Anharmonic zero-point energy of singlet HSnF

In dimensionless normal coordinates q ∈ ℝ³, without rotational and Coriolis terms, model singlet HSnF by H = Σωᵢ(pᵢ² + qᵢ²)/2 + V₃ + V₄ + 0.3Σqᵢ⁶, with pᵢ = −i∂ᵢ. In cm⁻¹, ω₁ = 1666 (Sn–H stretch), ω₂ = 606 (bend) and ω₃ = 566 (Sn–F stretch), and

V₃ = −164q₁³ + 115q₁q₂² − 26q₁q₂q₃ − 18q₂³ − 29q₃³,
V₄ = 21q₁⁴ − 59q₁²q₂² − 0.3q₁²q₃² + 5.4q₂⁴ + 1.3q₂²q₃² + 2.1q₃⁴.

These are the leading terms, rounded, of a fit to B3LYP/def2-TZVPP gradients, and the sextic wall is added by hand. Bound the lowest eigenvalue E. All claims are about this model, not about experiment.

Bounds, including any figure marked "at least", are rounded outwards (lower ones down, upper ones up), and the threshold for t is rounded up. Widths and percentages come from the printed numbers.

The wall is needed. Without it, the potential along q = t(1, 1, 0) is 1136t² − 67t³ − 32.6t⁴, negative beyond t = 4.97, so a wave packet moved out there has arbitrarily low energy.

The harmonic ground state has energy 1419, plus ¾(21 + 5.4 + 2.1) + ¼(−59 − 0.3 + 1.3) = 6.875 from V₄ and 1.6875 from the wall. So E ≤ 1427.5625. At second order, V₃'s mean slopes lower this by 188.5²/3332 + 27²/1212 + 43.5²/1132 = 12.94, and its three-quantum states by 5.72 (4.04 from q₁³). The result, 1408.90, is no bound.

For polynomials Wᵢ(q), ‖(∂ᵢ + Wᵢ)ψ‖² ≥ 0 says that pᵢ² ≥ ∂ᵢWᵢ − Wᵢ². So E ≥ L if the potential plus Σωᵢ(∂ᵢWᵢ − Wᵢ²)/2 − L is a sum of squares. A semidefinite program finds W and a Gram matrix of size 20, which are then made exact and checked. The slack is the distance from L to the best upper bound, 1409.64, relative to the 17.9 by which the harmonic state lies above that.

terms in Wᵢ | coefficients | L | slack | time
linear | 12 | 880.0 | 2960% | 100 ms
linear, and qᵢ², qᵢ³ | 18 | 1304.8 | 586% | 80 ms
any quadratic (without qᵢ³) | 30 | 1097.8 | 1740% | 200 ms
cubic in qᵢ and one other mode | 48 | 1400.4 | 52% | 200 ms
any cubic | 60 | 1407.5 | 12% | 200 ms

Ritz's method gives E ≤ 1414.92 with up to 2 quanta (10 states), 1409.68 with up to 4 quanta (35 states) and 1409.64 with up to 6 quanta (84 states). Up to 14 quanta change none of these digits.

The last certificate's largest terms are

W₁ ≈ 0.996q₁ − 0.097q₁² − 0.081 + 0.034q₂² − 0.019q₁q₂²
W₂ ≈ 0.992q₂ + 0.093q₁q₂ − 0.042q₁²q₂ − 0.032 − 0.029q₂²
W₃ ≈ 1.003q₃ − 0.05 − 0.05q₃² − 0.011q₁q₂ + 0.004q₃³

To first order, −164q₁³ calls for 3·(−164)/4998 = −0.098 as the coefficient of q₁² in W₁; the optimum has −0.097. The dual program is a relaxation: it minimizes the energy over moments of q that obey just these inequalities. The next table gives the fall in L when one Wᵢ alone is kept linear, and uncertified moments for linear W / cubic W / the best Ritz state.

mode | loss | ⟨q⟩ | ⟨q²⟩ | ⟨q⁴⟩
1 (1666) | 280 | 0.013 / 0.114 / 0.111 | 0.857 / 0.531 / 0.527 | 22.80 / 0.74 / 0.86
2 (606) | 33 | 0.161 / 0.046 / 0.046 | 1.151 / 0.509 / 0.508 | 37.13 / 0.80 / 0.77
3 (566) | 23 | 0.041 / 0.075 / 0.074 | 0.565 / 0.506 / 0.504 | 3.45 / 0.77 / 0.77

Of the first row's slack, the second row (one-mode terms) removes 80%, and the fourth (those and pairs of modes) 98.3%. For this model of singlet HSnF, 1407.5 ≤ E ≤ 1409.64, a width of 0.15% of E. The harmonic value 1419 is too high by at least 9.3, and the second-order one is not excluded. With the wall raised from 0.3, the same methods give [1410.2, 1413.4] (width 3.2) at 0.9 and [1417.8, 1425.1] (width 7.3) at 3.

Gaps and ratios use the printed bounds unless stated. Intermediate decimals and uncertified values are each rounded from full precision, but the second-order result uses the printed terms. The final lower bound is the row 'any cubic', and needs its whole certificate, not just the terms printed.